The order of the low levels of He₂H₃⁵⁺ (centred tetrahedron, R = 2.5 bohr)

Two electrons move in the continuum around fixed nuclei: He(2), H(1), H(2) and H(3) form a regular tetrahedron, at a distance R from He(1) at its centre, where R = 2.5. In atomic units Ĥ = h₁ + h₂ + 1/r₁₂, with h = −∇²/2 − 2/r_He(1) − 2/r_He(2) − 1/r_H(1) − 1/r_H(2) − 1/r_H(3). Energies omit the nuclear repulsion, 3·2/2.5 + 4/2.5 + 3·1/4.082 + 3·2/4.082 ≈ 6.205. The point group is C3v, with He(1) at (0, 0, 0.36), He(2) at (0, 0, −2.14) and H(1) at (2.36, 0, 1.19) and the others placed by symmetry. Levels are numbered 1¹A₁, 2¹A₁, … in each sector. How much of their order can be proved?

Bounds are rounded outwards (lower ones down, upper ones up). Gaps come from the printed numbers.

The states of h below −1.23 are counted by the eigenvalues above 1 of its Birman–Schwinger kernel. Expanding that in 1925 Sturmians, with a bound on the rest, shows that eigenvalue number 23 is at most 0.965, so there are only 22: 9×a₁ + 6×e + a₂. Gaussian orbitals |i⟩ approximate those, and 2×e + 2×a₁ more allow for correlation. Bounds on their residuals prove h ≥ Σ eᵢ|i⟩⟨i| − 1.23(1 − P), where P projects on all 28. These are the main ones used below, with their radius about the centre of charge, their mean inverse distance from each kind of centre (which shows where they sit) and their e:

orbital | √⟨r²⟩ | ⟨1/r_He(1)⟩ | ⟨1/r_He(2)⟩ | ⟨1/r_H(1)⟩ | e
1a₁ | 0.976 | 1.94 | 0.45 | 0.39 | −4.015
2a₁ | 2.18 | 0.51 | 1.93 | 0.26 | −3.537
1e | 2.19 | 0.59 | 0.34 | 0.47 | −2.430
3a₁ | 2.46 | 0.62 | 0.29 | 0.50 | −2.343
4a₁ | 2.0 | 0.71 | 0.64 | 0.34 | −2.192

Without repulsion a configuration has its bare energy, the sum of its e. A state with an electron outside P is only known to lie above −4.015 − 1.23 = −5.245, a ceiling on every bound from these orbitals. Bazley's projection restores part of the repulsion: by Cauchy–Schwarz, 1/r₁₂ is at least the operator that is (Q r₁₂ Q)⁻¹ on a set Q of configurations and 0 elsewhere, so that replacement lowers every level. Here Q holds all 784 products, and the true Ĥ in the same space gives upper bounds (45 s). Each gap is relative to the level's distance below the one-electron ion at −4.014.

level | leading configuration (uncertified) | its bare energy | lower | upper | gap
1¹A₁ | 1a₁ 2a₁ 61% | −4.015 − 3.537 = −7.552 | −7.226 | −7.197 | 0.91%
1³A₁ | 1a₁ 2a₁ over 99% | −4.015 − 3.537 = −7.552 | −7.145 | −7.135 | 0.32%
2¹A₁ | (1a₁)² 58% | −4.015 − 4.015 = −8.030 | −6.909 | −6.803 | 3.8%
3¹A₁ | (2a₁)² 86% | −3.537 − 3.537 = −7.074 | −6.128 | −5.986 | 7.2%
1³E | 1a₁ 1e 95% | −4.015 − 2.430 = −6.445 | −5.980 | −5.963 | 0.87%
1¹E | 1a₁ 1e 90% | −4.015 − 2.430 = −6.445 | −5.942 | −5.913 | 1.5%
2³A₁ | 1a₁ 3a₁ 94% | −4.015 − 2.343 = −6.358 | −5.926 | −5.910 | 0.84%
4¹A₁ | 1a₁ 3a₁ 86% | −4.015 − 2.343 = −6.358 | −5.867 | −5.818 | 2.7%
3³A₁ | 1a₁ 4a₁ 93% | −4.015 − 2.192 = −6.207 | −5.710 | −5.682 | 1.7%

The same calculation puts every other level at −5.640 or above, so exactly 4·1 + 1·2 + 3·3 + 1·6 = 21 states lie lower, counting each level's spin and spatial degeneracy. The proved order is 1¹A₁ < 1³A₁ < 2¹A₁ < 3¹A₁ < 1³E < {1¹E, 2³A₁} < 4¹A₁ < 3³A₁, with overlapping enclosures in braces. Repulsion puts 1³A₁ below 2¹A₁, although 1a₁ 2a₁ starts 0.478 above (1a₁)².

Separate Temple–Lehmann bounds with correlated Gaussians narrow 1¹A₁ to [−7.20164, −7.20099], 1³A₁ to [−7.1369588, −7.1368790], 2¹A₁ to [−6.8215, −6.8200] and 1³E to [−5.96908, −5.96623].

Where one configuration makes up at least half of both a triplet and a singlet of the same symmetry, the best of these enclosures test Hund's rule. The means are those of the pure configuration in each spin:

configuration | levels | ⟨r₁₂⟩ | ⟨1/r₁₂⟩ | singlet − triplet | lower level
1a₁ 2a₁ | 1³A₁, 1¹A₁ | 2.57, 2.33 | 0.420, 0.559 | [−0.0647610, −0.0640312] | singlet
1a₁ 1e | 1³E, 1¹E | 2.28, 2.10 | 0.512, 0.604 | [0.02423, 0.05608] | triplet
1a₁ 3a₁ | 2³A₁, 4¹A₁ | 2.42, 2.33 | 0.475, 0.587 | [0.043, 0.108] | triplet